Bounds on the spin states of a ligand-bridged pair of spin-3/2 ions

The cluster has seven orbitals and eight electrons, with model parameters in eV:
- ions A and B: orbitals d₁, d₂ and d₃ at ε = −12; U = 6, J = 1
- ligand L: orbital p at ε = 0; no interaction
Each atom has Σ εᵢnᵢ + U Σ nᵢ↑nᵢ↓, plus Kanamori's (U − 5J/2)nᵢnⱼ − 2J Sᵢ·Sⱼ + J(c†ᵢ↑c†ᵢ↓cⱼ↓cⱼ↑ + h.c.) for each pair of its orbitals. The hopping −t Σσ (c†ᵢσ cⱼσ + h.c.) has t = 0.6 for A(d₁)–L(p) and B(d₁)–L(p).

E(S) is this finite model's lowest energy with total spin S, measured from −54 eV, the rounded minimum without hopping. Which spin is lowest, and how much of the Hilbert space does a proof need?

Bounds are rounded outwards (lower ones down, upper ones up, after a tiny safety margin that can shift even round values). Unless stated otherwise, differences and percentages come from the printed numbers, and those marked ≤ are rounded up.

Write n(s) for an atom with n electrons and spin s. The atomic multiplets used below are
- A and B: 2(1) at −21; 2(0) at −19; 3(3/2) at −27; 3(1/2) at −24; 4(1) at −25; 4(0) at −23
- L: 0 for any filling

Sort the states of spin S into classes by the multiplet on each atom, merging classes that differ by a symmetry of the bond pattern. If a state's parts have lengths xₖ, then ⟨H⟩ ≥ Σ fₖxₖ² − 2Σ τₖₗxₖxₗ, where fₖ is class k's atomic energy and τₖₗ, for l < k, is the norm of the hopping between two classes. So this comparison matrix's lowest eigenvalue bounds E(S) from below. H also conserves the parity of the electron count in each of {A(d₁), L(p), B(d₁)}, A(d₂), A(d₃), B(d₂) and B(d₃), so each parity sector can have its own matrix, and E(S) is at least the least of their bounds. Numerically a lowest state lies in (even, odd, odd, odd, odd) for S = 0 and 3. There the matrix has nine classes for S = 0 and two classes for S = 3.

class | A L B | f | τ to earlier rows, S = 0 | τ to earlier rows, S = 3 | x² at the bound, S = 0 | true weight
1 | 3(3/2) 2(0) 3(3/2) | 0 | – | – | 0.848 | 0.848
2 | 4(1) 1(1/2) 3(3/2) | 2 | 0.849 to 1 | 0.849 to 1 | 0.143 | 0.143
3 | 4(1) 0(0) 4(1) | 4 | 0.980 to 2 | no such state | 0.008 | 0.008
4 | 4(1) 1(1/2) 3(1/2) | 5 | 0.693 to 3 | no such state | 0.0002 | 0.0002
5 | 3(1/2) 2(0) 3(1/2) | 6 | 0.849 to 4 | no such state | <10⁻⁵ | <10⁻⁵
6 | 4(0) 1(1/2) 3(1/2) | 7 | 0.849 to 5 | no such state | <10⁻⁵ | <10⁻⁵
7 | 4(0) 0(0) 4(0) | 8 | 1.20 to 6 | no such state | <10⁻⁵ | <10⁻⁵
8 | 4(1) 2(0) 2(1) | 8 | 0.693 to 2, 0.490 to 4 | no such state | 0.001 | 0.001
9 | 4(0) 2(0) 2(0) | 12 | 0.849 to 6 | no such state | <10⁻⁵ | <10⁻⁵

With their entries unrounded, the matrices' lowest eigenvalues are at least −0.34899 and −0.31149. Next, keep all states below a cut in f. Alone they give an upper bound. Keeping their coupling to the rest, whose own block is replaced by floors from its comparison matrix, gives a lower bound. For S = 0 the cuts keep 1, 7, 46 and 242 of 490 states. The last row is a verified diagonalization, and the others took 3.3 s in all.

method | E(0) | E(1) | E(2) | E(3)
classes by charge alone | ≥ −0.6562 | ≥ −0.6624 | ≥ −0.5314 | ≥ −0.3115
classes by multiplet | ≥ −0.3497 | ≥ −0.3903 | ≥ −0.3897 | ≥ −0.3115
classes by multiplet and parity | ≥ −0.3490 | ≥ −0.3673 | ≥ −0.3670 | ≥ −0.3115
cut at 1 eV | [−0.349, 0.001] | [−0.368, 0.001] | [−0.367, 0.001] | [−0.312, 0.001]
cut at 3 eV | [−0.3490, −0.3114] | [−0.3673, −0.3114] | [−0.3478, −0.3114] | [−0.3115, −0.3114]
cut at 6 eV | [−0.3490, −0.3404] | [−0.3466, −0.3358] | [−0.3308, −0.3263] | [−0.3115, −0.3114]
cut at 10 eV | [−0.3490, −0.3489] | [−0.3431, −0.3430] | [−0.3308, −0.3307] | [−0.3115, −0.3114]
all states | [−0.34899, −0.34898] | [−0.34301, −0.34300] | [−0.33075, −0.33074] | [−0.31149, −0.31148]

For S = 0 the multiplet bound in the sector shown is tight to 10⁻⁶ eV before rounding. The ground state is a singlet, and the triplet is 5.97 to 5.99 meV higher. Given its upper bound, the rows down to the cut at 6 eV already exclude the other spins shown. Comparing the bounds by multiplet and parity with each other would wrongly favour S = 1. Successive intervals from S = 0 are in the ratio 1 : 2.05 : 3.22, where a Heisenberg coupling gives 1 : 2 : 3 and pure double exchange gives equal ones.

With every hopping scaled, the bound by multiplet and parity and a numerical eigenvector give these brackets.

factor | E(0) | E(1) | E(2) | E(3) | width/|E(0)|
0.25 | [−0.02246, −0.02245] | [−0.02255, −0.02242] | [−0.02255, −0.02235] | [−0.02226, −0.02225] | ≤0.05%
0.5 | [−0.08932, −0.08931] | [−0.0907, −0.0888] | [−0.0907, −0.0878] | [−0.08628, −0.08627] | ≤0.02%
1.5 | [−0.75508, −0.75505] | [−0.830, −0.735] | [−0.826, −0.693] | [−0.61865, −0.61864] | ≤0.01%
2 | [−1.27497, −1.27485] | [−1.457, −1.238] | [−1.436, −1.153] | [−0.96978, −0.96977] | 0.0094%